Counting the levels of a sum of two powers

In the continuum in three dimensions, H = −∇² + V(r) (ħ = 1, mass ½), with V(r) = r + √r. For E = 10, 8 and 6.7, limit the number N(ℓ) of levels below E with angular momentum ℓ, and the total Σ(2ℓ + 1)N(ℓ).

Limits and their constants are rounded outwards to the digits shown (lower ones down, upper ones up), before being turned into whole counts. The tables' limits and the percentages come from the printed numbers.

In t = ln r, N(ℓ) counts the levels of −d²/dt² − q below −λ², where λ = ℓ + ½ and q = r²(E − V). At E = 10, q = 10r² − r^(5/2) − r³, which peaks at r ≈ 4.8 and vanishes at 7.30. As q ≤ 69.35 ≤ 8.5², only ℓ ≤ 7 can count (Hardy). Each nodal interval needs its own share of ∫q₊^p dt, where q₊ = max(q, 0) (Bargmann for p = 1, otherwise Glaser–Martin–Grosse–Thirring):
∫q₊ dt ≈ 79.185, times 1/2, gives N ≤ 39.60/λ
∫q₊² dt ≈ 3707.75, times 3/16, gives N ≤ 695.3/λ³
∫q₊⁴ dt ≈ 1.23087×10⁷, times 945/8192, gives N ≤ 1419900/λ⁷
∫√q₊ dt ≈ 14.626, times 2/π, gives N ≤ 9.32, as V is monotonic (Calogero–Cohn)
Solvable wells in t, with y ∝ r^b, give both limits. Morse's c + A(2y − y²) has ⌈(√A − √(λ² − c))/|b| − ½⌉ levels. A negative count means none. Interval arithmetic proves:
(a) Aimed at ℓ = 0, y = (r/4.8)² allows q ≥ 69(2y − y²), so N ≥ ⌈3.653 − λ/2⌉.
(b) Aimed at ℓ = 0, y = (r/4.8)^(3/2) allows q ≤ 71(2y − y²), so N ≤ ⌈5.118 − 2λ/3⌉.
The table has the three integral limits that depend on λ, which are to be rounded down, and the lettered ones, which are to be rounded up. Then come the range that all the limits prove, Calogero and Cohn's included, and the true N from a validated node count.
ℓ | p=1 | p=2 | p=4 | (a) | (b) | proved | N
0 | 79.2 | 5570 | 182000000 | 3.40 | 4.79 | 4–5 | 4
1 | 26.4 | 207 | 83200 | 2.90 | 4.12 | 3–5 | 4
2 | 15.9 | 44.5 | 2330 | 2.40 | 3.46 | 3–4 | 3
3 | 11.4 | 16.3 | 221 | 1.90 | 2.79 | 2–3 | 3
4 | 8.80 | 7.64 | 37.999 | 1.40 | 2.12 | 2–3 | 2
5 | 7.20 | 4.18 | 9.33 | 0.90 | 1.46 | 1–2 | 2
6 | 6.10 | 2.54 | 2.90 | 0.40 | 0.79 | 1 | 1
7 | 5.28 | 1.65 | 1.07 | −0.10 | 0.12 | 0–1 | 0
The total, 105, is bracketed by 4 + 9 + 15 + 14 + 18 + 11 + 13 = 84 and 5 + 15 + 20 + 21 + 27 + 22 + 13 + 15 = 138. For ℓ ≤ 7, Bargmann alone allows 611, and all the integrals 292. Numerically, as λ rises from ½, N drops at λ ≈ 2.19, 3.99, 5.75 and 7.47. These have Σλ ≈ 19.40 and Σλ³ ≈ 681.0, which are 49% and 98% of their Lieb–Thirring limits, 39.60 and 695.3.

At E = 8, q = 8r² − r^(5/2) − r³, which peaks at r ≈ 3.7 and vanishes at 5.63. As q ≤ 32.54 ≤ 6.5², only ℓ ≤ 5 can count. The integrals are about 37.219, 817.84, 597850 and 10.034, so N ≤ 18.61/λ, 153.4/λ³, 68970/λ⁷ and 6.39.
(a) Aimed at ℓ = 4, y = (r/3.7)^(3/2) allows q ≥ −20.49 + 53(2y − y²), so N ≥ ⌈4.353 − 2√(λ² + 20.49)/3⌉.
(b) Aimed at ℓ = 0, y = (r/3.7)² allows q ≥ 32(2y − y²), so N ≥ ⌈2.328 − λ/2⌉.
(c) Aimed at ℓ = 0, y = (r/3.7)^(3/2) allows q ≤ 33(2y − y²), so N ≤ ⌈3.330 − 2λ/3⌉.
ℓ | p=1 | p=2 | p=4 | (a) | (b) | (c) | proved | N
0 | 37.3 | 1230 | 8830000 | 1.31 | 2.07 | 2.997 | 3 | 3
1 | 12.5 | 45.5 | 4040 | 1.17 | 1.57 | 2.33 | 2–3 | 2
2 | 7.45 | 9.82 | 114 | 0.90 | 1.07 | 1.67 | 2 | 2
3 | 5.32 | 3.58 | 10.8 | 0.53 | 0.57 | 0.997 | 1 | 1
4 | 4.14 | 1.69 | 1.85 | 0.09 | 0.07 | 0.33 | 1 | 1
5 | 3.39 | 0.93 | 0.46 | −0.40 | −0.43 | −0.33 | 0 | 0
The total, 35, is bracketed by 3 + 6 + 10 + 7 + 9 = 35 and 3 + 9 + 10 + 7 + 9 = 38.

At E = 6.7, q = 6.7r² − r^(5/2) − r³, which peaks at r ≈ 3.0 and vanishes at 4.56. As q ≤ 17.72 ≤ 4.5², only ℓ ≤ 3 can count. The integrals are about 20.291, 242.74, 52591 and 7.4134, so N ≤ 10.15/λ, 45.52/λ³, 6067/λ⁷ and 4.72.
(a) Aimed at ℓ = 2, y = (r/3)² allows q ≥ −0.3 + 18(2y − y²), so N ≥ ⌈1.621 − √(λ² + 0.3)/2⌉.
(b) Aimed at ℓ = 0, y = (r/3.1)² allows q ≥ 17(2y − y²), so N ≥ ⌈1.561 − λ/2⌉.
(c) Aimed at ℓ = 0, y = (r/3)^(3/2) allows q ≤ 18(2y − y²), so N ≤ ⌈2.329 − 2λ/3⌉.
ℓ | p=1 | p=2 | p=4 | (a) | (b) | (c) | proved | N
0 | 20.3 | 365 | 777000 | 1.25 | 1.31 | 1.996 | 2 | 2
1 | 6.77 | 13.5 | 356 | 0.82 | 0.81 | 1.33 | 1–2 | 2
2 | 4.06 | 2.92 | 9.95 | 0.34 | 0.31 | 0.67 | 1 | 1
3 | 2.90 | 1.07 | 0.95 | −0.16 | −0.19 | −0.004 | 0 | 0
The total, 13, is bracketed by 2 + 3 + 5 = 10 and 2 + 6 + 5 = 13.